Interstitial ordering on the hexagonal lattice of chains, with V₁, V₂, V₄ and W

The infinite hexagonal lattice of chains consists of the integer points (x, y, z), with metric R² = 3x² + 3xy + 3y² + 2z². Each site has an occupation n = 0 or 1, and H = Σ V nᵢnⱼ + Σ W nᵢnⱼnₖ, counting each pair once, with couplings labelled by symmetry class. The particles model guest atoms in the octahedral holes of an hcp metal, ignoring any lower symmetry of the host. W acts on every image of the right triangle (0,0,0), (1,0,0), (0,0,1) (12 per site).

class | R² | example | pairs per site
1 | 2 | (0,0,0) to (0,0,1) | 1
2 | 3 | (0,0,0) to (1,0,0) | 3
4 | 8 | (0,0,0) to (0,0,2) | 1

Bound the least energy per site E₀ at each filling θ from 0 to 1, for (V₁, V₂, V₄, W) = (20, −11, 5, 2), (3, 2, 1, 1), (20, 8, −8, 5), (8, −6, 1, 2) and (6, 5, 6, 2).

With spatial averages θ = ⟨n⟩, P = ⟨nᵢnⱼ⟩ and T = ⟨nᵢnⱼnₖ⟩, the energy per site is E = V₁P₁ + 3V₂P₂ + V₄P₄ + 12WT. An inequality that holds in every state of a small cluster can be averaged over all the cluster's symmetry images. That makes it a linear constraint on these moments in any configuration, periodic or not. Below, a, b, c, … are the values on a cluster's sites, in order, and brackets give the classes of their pairs. Coexisting domains of two structures attain the chord between their points (θ, E). Kanamori's method proves a chord to be E₀ by writing E minus the chord as a sum of nonnegative terms.

For (20, −11, 5, 2), E = 20P₁ − 33P₂ + 5P₄ + 24T. A search of periodic cells suggests these structures, with moments (θ, P₁, P₂, P₄, T):
I: the empty lattice; (0, 0, 0, 0, 0); E = 0
II: particles only where z ≡ 0 mod 3 (3-site cell); (1/3, 0, 1/3, 0, 0); E = −11
III: particles only where z ≡ 0 mod 2 (2-site cell); (1/2, 0, 1/2, 1/2, 0); E = −14
IV: vacancies only where z ≡ 0 mod 3 (3-site cell); (2/3, 1/3, 2/3, 1/3, 1/3); E = −17/3
V: the full lattice; (1, 1, 1, 1, 1); E = 16

On the pair a (0,0,0), b (1,0,0) [in class 2], L₁ = ⟨b(1−a)⟩ = θ − P₂ ≥ 0.
Chord I–II is exact, as E + 33θ = 33L₁ + 20P₁ + 5P₄ + 24T ≥ 0.
On the straight row a (0,0,0), b (0,0,1), c (0,0,2) [ab, bc in class 1; ac in 4], the integer N = a+b+c has ⟨N⟩ = 3θ and ⟨N²⟩ = 3θ + 4P₁ + 2P₄, so (N−1)(N−2) ≥ 0 gives L₂ = 1 − 3θ + 2P₁ + P₄ ≥ 0.
Chord II–III is exact, as E − (−18θ − 5) = 33L₁ + 5L₂ + 10P₁ + 24T ≥ 0.
On (0,0,0), (0,0,1) [in class 1], L₃ = ⟨(1−a)(1−b)⟩ = 1 − 2θ + P₁ ≥ 0.
On (0,0,0), (1,0,0), (0,0,1) [ac in 1; ab in 2; abc in T], L₄ = ⟨a(1−b)(1−c)⟩ = θ − P₁ − P₂ + T ≥ 0.
Chord III–IV is exact, as E − (50θ − 39) = 9L₁ + 5L₂ + 34L₃ + 24L₄ ≥ 0.
On (0,0,0), (0,0,2) [in class 4], L₅ = ⟨(1−a)(1−b)⟩ = 1 − 2θ + P₄ ≥ 0.
Chord IV–V is exact, as E − (65θ − 49) = 9L₁ + 44L₃ + 24L₄ + 5L₅ ≥ 0.

So at chemical potential μ the ground state has θ = 1/3 for −33 < μ < −18, θ = 1/2 for −18 < μ < 50 and θ = 2/3 for 50 < μ < 65. A linear program at fixed θ also bounds E₀, starting from the range that the one-site moment leaves each term alone (Fréchet's inequalities). The table gives its bound at the θ of II, III and IV as larger clusters are admitted, and the worst gap there, relative to the 15 by which III beats a random arrangement with the same θ, which has E = 1.

θ | 1/3 | 1/2 | 2/3 | gap
each term alone (Fréchet) | −11 | −33/2 | −41/3 | 53%
plus L on ≤ 3 sites | −11 | −14 | −17/3 | 0

For (3, 2, 1, 1), E = 3P₁ + 6P₂ + P₄ + 12T. The candidates are:
I: θ = 0, E = 0
VI: particles only where x − y − z ≡ 0 mod 3 (3-site cell); (1/3, 0, 0, 0, 0); E = 0
VII: particles only where y + z ≡ 0 mod 2 (2-site cell); (1/2, 0, 1/6, 1/2, 0); E = 3/2
VIII: vacancies only where x − y − z ≡ 0 mod 3 (3-site cell); (2/3, 1/3, 1/3, 1/3, 1/6); E = 16/3
IX: vacancies only where 2x − 2y − z ≡ 0 mod 6 (6-site cell); (5/6, 2/3, 2/3, 2/3, 1/2); E = 38/3
V: θ = 1, E = 22

Chord I–VI is exact, as E = 3P₁ + 6P₂ + P₄ + 12T ≥ 0.
On (0,0,0), (1,0,0), (0,1,0) [all pairs in class 2], (a+b+c−1)(a+b+c−2) ≥ 0 gives L₆ = 1 − 3θ + 3P₂ ≥ 0.
Chord VI–VII is exact, as E − (9θ − 3) = L₂ + 2L₆ + P₁ + 12T ≥ 0.
On the rectangle a (0,0,0), b (1,0,0), c (0,0,1), d (1,0,1), add these lines, whose means follow the arrows:
  −(a + b + c + d) → −4θ
  abc + abd + acd + bcd → 4T
Over 2⁴ states the least sum is −2, so L₇ = 1 − 2θ + 2T ≥ 0.
Chord VII–VIII is exact, as E − (23θ − 10) = L₂ + L₃ + 2L₆ + 6L₇ ≥ 0.
On the sites of L₁, L₈ = ⟨(1−a)(1−b)⟩ = 1 − 2θ + P₂ ≥ 0.
On a (0,0,0), b (1,0,0), c (0,1,0), d (0,0,1), e (1,0,1), f (0,1,1), add:
  −2(a + b + c + d + e + f) → −12θ
  −2(ad + be + cf) → −6P₁
  abd + abe + acd + acf + ade + adf + bce + bcf + bde + bef + cdf + cef → 12T
Over 2⁶ states the least sum is −8, so L₉ = 4 − 6θ − 3P₁ + 6T ≥ 0.
Chord VIII–IX is exact, as E − (44θ − 24) = 9L₃ + L₅ + 6L₈ + 2L₉ ≥ 0.
Chord IX–V is exact, as E − (56θ − 34) = 15L₃ + 12L₄ + L₅ + 18L₈ ≥ 0.
So θ = 1/3 for 0 < μ < 9, θ = 1/2 for 9 < μ < 23, θ = 2/3 for 23 < μ < 44 and θ = 5/6 for 44 < μ < 56.

For (20, 8, −8, 5), E = 20P₁ + 24P₂ − 8P₄ + 60T. The candidates are:
I: θ = 0, E = 0
X: particles only where 2x − 2y + 3z ≡ 0, 1 mod 6 (6-site cell); (1/3, 0, 0, 1/3, 0); E = −8/3
VII: θ = 1/2, E = 0
XI: vacancies only where 2x − 2y + 3z ≡ 0, 1 mod 6 (6-site cell); (2/3, 1/3, 1/3, 2/3, 1/6); E = 58/3
XII: vacancies only where 2x − 2y + 3z ≡ 0 mod 6 (6-site cell); (5/6, 2/3, 2/3, 5/6, 1/2); E = 158/3
V: θ = 1, E = 96

On the sites of L₅, L₁₀ = ⟨b(1−a)⟩ = θ − P₄ ≥ 0.
Chord I–X is exact, as E + 8θ = 8L₁₀ + 20P₁ + 24P₂ + 60T ≥ 0.
Chord X–VII is exact, as E − (16θ − 8) = 8L₆ + 8L₁₀ + 20P₁ + 60T ≥ 0.
Chord VII–XI is exact, as E − (116θ − 58) = 20L₃ + 8L₆ + 30L₇ + 8L₁₀ ≥ 0.
Chord XI–XII is exact, as E − (200θ − 114) = 50L₃ + 24L₈ + 10L₉ + 8L₁₀ ≥ 0.
Chord XII–V is exact, as E − (260θ − 164) = 80L₃ + 60L₄ + 84L₈ + 8L₁₀ ≥ 0.
So θ = 1/3 for −8 < μ < 16, θ = 1/2 for 16 < μ < 116, θ = 2/3 for 116 < μ < 200 and θ = 5/6 for 200 < μ < 260. At θ = 1/2 the linear program's bound, with Fréchet's inequalities always kept, drops from 0 to −4 without L₆. No other single L matters there.

For (8, −6, 1, 2), E = 8P₁ − 18P₂ + P₄ + 24T. The candidates are:
I: θ = 0, E = 0
II: θ = 1/3, E = −6
III: θ = 1/2, E = −17/2
XIII: vacancies only where 2x − 2y − z ≡ 0, 2 mod 6 (6-site cell); (2/3, 1/3, 1/2, 1/2, 1/6); E = −11/6
XIV: vacancies only where 2y + z ≡ 0 mod 4 (4-site cell); (3/4, 1/2, 7/12, 1/2, 1/3); E = 2
IX: θ = 5/6, E = 6
V: θ = 1, E = 15

Chord I–II is exact, as E + 18θ = 18L₁ + 8P₁ + P₄ + 24T ≥ 0.
Chord II–III is exact, as E − (−15θ − 1) = 18L₁ + L₂ + 6P₁ + 24T ≥ 0.
On a (0,0,−1), b (0,0,0), c (1,0,0), d (0,0,1) [bc in 2; ad in 4; abc, bcd in T], L₁₁ = ⟨abcd + (1−a)(1−c)(1−d) + c(1−a)(1−b)(1−d)⟩ = 1 − 2θ − P₂ + P₄ + 2T ≥ 0.
Chord III–XIII is exact, as E − (40θ − 57/2) = 25L₃ + 17L₄ + (5/2)L₇ + L₁₁ ≥ 0.
On a (0,0,−1), b (0,0,0), c (1,0,0), d (0,1,0), e (0,0,1), add:
  b − (a + c + d + e) → −3θ
  −(ab + be) → −2P₁
  cd − (bc + bd) → −P₂
  ae → P₄
  abc + abd + bce + bde → 4T
Over 2⁵ states the least sum is −2, so L₁₂ = 2 − 3θ − 2P₁ − P₂ + P₄ + 4T ≥ 0.
Chord XIII–XIV is exact, as E − (46θ − 65/2) = (57/2)L₃ + 17L₄ + (1/2)L₉ + L₁₂ ≥ 0.
Chord XIV–IX is exact, as E − (48θ − 34) = 29L₃ + 18L₄ + L₅ + L₉ ≥ 0.
Chord IX–V is exact, as E − (54θ − 39) = 32L₃ + 24L₄ + L₅ + 6L₈ ≥ 0.
So θ = 1/3 for −18 < μ < −15, θ = 1/2 for −15 < μ < 40, θ = 2/3 for 40 < μ < 46, θ = 3/4 for 46 < μ < 48 and θ = 5/6 for 48 < μ < 54.

For (6, 5, 6, 2), E = 6P₁ + 15P₂ + 6P₄ + 24T. The candidates are:
I: θ = 0, E = 0
VI: θ = 1/3, E = 0
XV: particles only at (0,0,0), (1,0,1), (0,1,1), (0,0,2), with periods (1,1,0), (−1,2,0), (0,0,3) (9-site cell); (4/9, 1/9, 1/9, 1/9, 0); E = 3
VIII: θ = 2/3, E = 13
IX: θ = 5/6, E = 30
V: θ = 1, E = 51

Chord I–VI is exact, as E = 6P₁ + 15P₂ + 6P₄ + 24T ≥ 0.
On a (0,0,0), b (1,0,0), c (0,1,0), d (0,0,1), e (1,0,1), f (0,0,2), g (1,0,2), add:
  −(f + g) − 2(a + b) → −6θ
  2(ab + fg) + ac + bc − 2de → 4P₂
  af + bg → 2P₄
  ag + bf − (cf + cg) → 0, in a further class 6, with R² = 11
  2(ade + bde + def + deg) → 8T
Over 2⁷ states the least sum is −2, so L₁₃ = 1 − 3θ + 2P₂ + P₄ + 4T ≥ 0.
Chord VI–XV is exact, as E − (27θ − 9) = 3L₂ + 3L₆ + 3L₁₃ + 12T ≥ 0.
On the sites of L₉, add:
  −(a + b + c + d + e + f) → −6θ
  −(ad + be + cf) → −3P₁
  abd + abe + acd + acf + ade + adf + bce + bcf + bde + bef + cdf + cef → 12T
Over 2⁶ states the least sum is −3, so L₁₄ = 1 − 2θ − P₁ + 4T ≥ 0.
Chord XV–VIII is exact, as E − (45θ − 17) = 6L₂ + 5L₆ + 6L₁₄ ≥ 0.
Chord VIII–IX is exact, as E − (102θ − 55) = 18L₃ + 6L₅ + 15L₈ + 4L₉ ≥ 0.
Chord IX–V is exact, as E − (126θ − 75) = 30L₃ + 24L₄ + 6L₅ + 39L₈ ≥ 0.
So θ = 1/3 for 0 < μ < 27, θ = 4/9 for 27 < μ < 45, θ = 2/3 for 45 < μ < 102 and θ = 5/6 for 102 < μ < 126.

The searches whose results were kept took 2 s.